Local energies for a lattice exciton on a graph of seven sites and 14 bonds

The bonds ⟨ij⟩ are 1–2, 1–3, 1–4, 2–3, 2–4, 3–5, 3–6, 3–7, 4–5, 4–6, 4–7, 5–6, 5–7, 6–7. An electron hops with amplitude −t and a hole with −t′. They have energy U on the same site and V on bonded sites. Enclose the lowest eigenvalue E₀ for
  (a) t = 1 on 5–6, 5–7, 6–7 and 2 elsewhere; t′ = 2 on 5–6, 5–7, 6–7, 1 on 1–3, 1–4, 2–3, 2–4 and 4 elsewhere; U = −4; V = −1
  (b) t = 1 on 5–6, 5–7, 6–7 and 2 elsewhere; t′ = 4 on 1–2, 3 on 3–5, 3–6, 3–7, 4–5, 4–6, 4–7 and 1 elsewhere; U = −2; V = 0

Bounds are rounded outwards (lower ones down, upper ones up). Percentages come from the rounded numbers as printed.

(a) Let ψ depend on the particles' sites, in the order named. No off-diagonal element is positive, so by Perron–Frobenius some ground state is nonnegative and has every symmetry. Up to the site permutations (5 6 7), (1 2), (3 4) and (5 6), the amplitudes (with their weights) are ψ₁ on [1,1] (2), ψ₂ on [1,2] (2), ψ₃ on [1,3] (4), ψ₄ on [1,5] (6), ψ₅ on [3,1] (4), ψ₆ on [3,3] (2), ψ₇ on [3,4] (2), ψ₈ on [3,5] (6), ψ₉ on [5,1] (6), ψ₁₀ on [5,3] (6), ψ₁₁ on [5,5] (3), ψ₁₂ on [5,6] (6). The weight w counts the configurations that share an amplitude. H is symmetric for the squared norm Σ wψ², and ⟨H⟩ = Σ wψ(Hψ)/Σ wψ². On the amplitudes, H acts as
  (Hψ)₁ = −4ψ₁ − 6ψ₂ − 2ψ₃ − 4ψ₅
  (Hψ)₂ = −6ψ₁ − ψ₂ − 2ψ₃ − 4ψ₅
  (Hψ)₃ = −ψ₁ − ψ₂ − 3ψ₃ − 12ψ₄ − 2ψ₆ − 2ψ₇
  (Hψ)₄ = −8ψ₃ − 6ψ₄ − 4ψ₈
  (Hψ)₅ = −2ψ₁ − 2ψ₂ − 5ψ₅ − ψ₆ − ψ₇ − 6ψ₉
  (Hψ)₆ = −4ψ₃ − 2ψ₅ − 4ψ₆ − 12ψ₈ − 6ψ₁₀
  (Hψ)₇ = −4ψ₃ − 2ψ₅ − 12ψ₈ − 6ψ₁₀
  (Hψ)₈ = −4ψ₄ − 4ψ₆ − 4ψ₇ − 5ψ₈ − 2ψ₁₁ − 4ψ₁₂
  (Hψ)₉ = −4ψ₅ − 6ψ₉ − 2ψ₁₀
  (Hψ)₁₀ = −2ψ₆ − 2ψ₇ − 2ψ₉ − 3ψ₁₀ − 4ψ₁₁ − 8ψ₁₂
  (Hψ)₁₁ = −4ψ₈ − 8ψ₁₀ − 4ψ₁₁ − 6ψ₁₂
  (Hψ)₁₂ = −4ψ₈ − 8ψ₁₀ − 3ψ₁₁ − 4ψ₁₂
The row sums are −16, −13, −21, −18, −17, −28, −24, −23, −12, −21, −22, −19, so E₀ ≥ −28 (Gershgorin).

For any positive ψ, the lowest level is a weighted average of the entry-by-entry ratios Hψ/ψ, as the overlap of ψ with that nonnegative ground state shows. So the least ratio is a lower bound (Barta), while ⟨H⟩ is an upper bound. ψ = (2, 2, 4, 4, 2, 6, 5, 5, 1, 4, 5, 4) gives Hψ = (−36, −30, −86, −76, −35, −128, −104, −111, −22, −88, −96, −83), with ratios of about −18, −15, −21.5, −19, −17.5, −21.33, −20.8, −22.2, −22, −22, −19.2, −20.75. The least gives E₀ ≥ −111/5 = −22.2, and ⟨H⟩ = (−144 − 120 − 1376 − 1824 − 280 − 1536 − 1040 − 3330 − 132 − 2112 − 1440 − 1992)/(8 + 8 + 64 + 96 + 16 + 72 + 50 + 150 + 6 + 96 + 75 + 96) ≤ −20.7951.

ψ = (4, 4, 12, 11, 5, 20, 17, 17, 4, 14, 15, 13) gives Hψ = (−84, −72, −250, −230, −102, −426, −346, −359, −72, −288, −318, −277), with ratios of about −21, −18, −20.83, −20.91, −20.4, −21.3, −20.35, −21.12, −18, −20.57, −21.2, −21.31. The least gives E₀ ≥ −277/13 ≥ −21.3077, and ⟨H⟩ = (−672 − 576 − 12000 − 15180 − 2040 − 17040 − 11764 − 36618 − 1728 − 24192 − 14310 − 21606)/(32 + 32 + 576 + 726 + 100 + 800 + 578 + 1734 + 96 + 1176 + 675 + 1014) ≤ −20.9213.

Hence −21.3077 ≤ E₀ ≤ −20.9213, a gap of 2.3% of the trial energy's depth below the best unsymmetrized configuration (at −4). Numerically (uncertified) E₀ ≈ −20.9400, so the lower bound has 95% of the slack.

(b) Now
  (Hψ)₁ = −2ψ₁ − 6ψ₂ − 2ψ₃ − 4ψ₅
  (Hψ)₂ = −6ψ₁ − 2ψ₃ − 4ψ₅
  (Hψ)₃ = −ψ₁ − ψ₂ − 2ψ₃ − 9ψ₄ − 2ψ₆ − 2ψ₇
  (Hψ)₄ = −6ψ₃ − 4ψ₄ − 4ψ₈
  (Hψ)₅ = −2ψ₁ − 2ψ₂ − 4ψ₅ − ψ₆ − ψ₇ − 6ψ₉
  (Hψ)₆ = −4ψ₃ − 2ψ₅ − 2ψ₆ − 9ψ₈ − 6ψ₁₀
  (Hψ)₇ = −4ψ₃ − 2ψ₅ − 9ψ₈ − 6ψ₁₀
  (Hψ)₈ = −4ψ₄ − 3ψ₆ − 3ψ₇ − 2ψ₈ − 2ψ₁₁ − 4ψ₁₂
  (Hψ)₉ = −4ψ₅ − 6ψ₉ − 2ψ₁₀
  (Hψ)₁₀ = −2ψ₆ − 2ψ₇ − 2ψ₉ − 2ψ₁₀ − 3ψ₁₁ − 6ψ₁₂
  (Hψ)₁₁ = −4ψ₈ − 6ψ₁₀ − 2ψ₁₁ − 4ψ₁₂
  (Hψ)₁₂ = −4ψ₈ − 6ψ₁₀ − 2ψ₁₁ − 2ψ₁₂
The row sums are −14, −12, −17, −14, −16, −23, −21, −18, −12, −17, −16, −14, so E₀ ≥ −23.

ψ = (2, 2, 4, 4, 3, 6, 6, 5, 2, 4, 4, 4) gives Hψ = (−36, −32, −72, −60, −44, −103, −91, −86, −32, −72, −68, −60), with ratios of about −18, −16, −18, −15, −14.67, −17.17, −15.17, −17.2, −16, −18, −17, −15. The least gives E₀ ≥ −18, and ⟨H⟩ = (−144 − 128 − 1152 − 1440 − 528 − 1236 − 1092 − 2580 − 384 − 1728 − 816 − 1440)/(8 + 8 + 64 + 96 + 36 + 72 + 72 + 150 + 24 + 96 + 48 + 96) = −6334/385 ≤ −16.4519.

ψ = (7, 6, 13, 11, 8, 19, 17, 15, 6, 13, 13, 11) gives Hψ = (−108, −100, −210, −182, −130, −319, −281, −252, −94, −215, −208, −186), with ratios of about −15.43, −16.67, −16.15, −16.55, −16.25, −16.79, −16.53, −16.8, −15.67, −16.54, −16, −16.91. The least gives E₀ ≥ −186/11 ≥ −16.9091, and ⟨H⟩ = (−1512 − 1200 − 10920 − 12012 − 4160 − 12122 − 9554 − 22680 − 3384 − 16770 − 8112 − 12276)/(98 + 72 + 676 + 726 + 256 + 722 + 578 + 1350 + 216 + 1014 + 507 + 726) ≤ −16.5252.

Hence −16.9091 ≤ E₀ ≤ −16.5252, a gap of 2.6% of the trial energy's depth below the best unsymmetrized configuration (at −2). Numerically E₀ ≈ −16.5373, so the lower bound has 97% of the slack.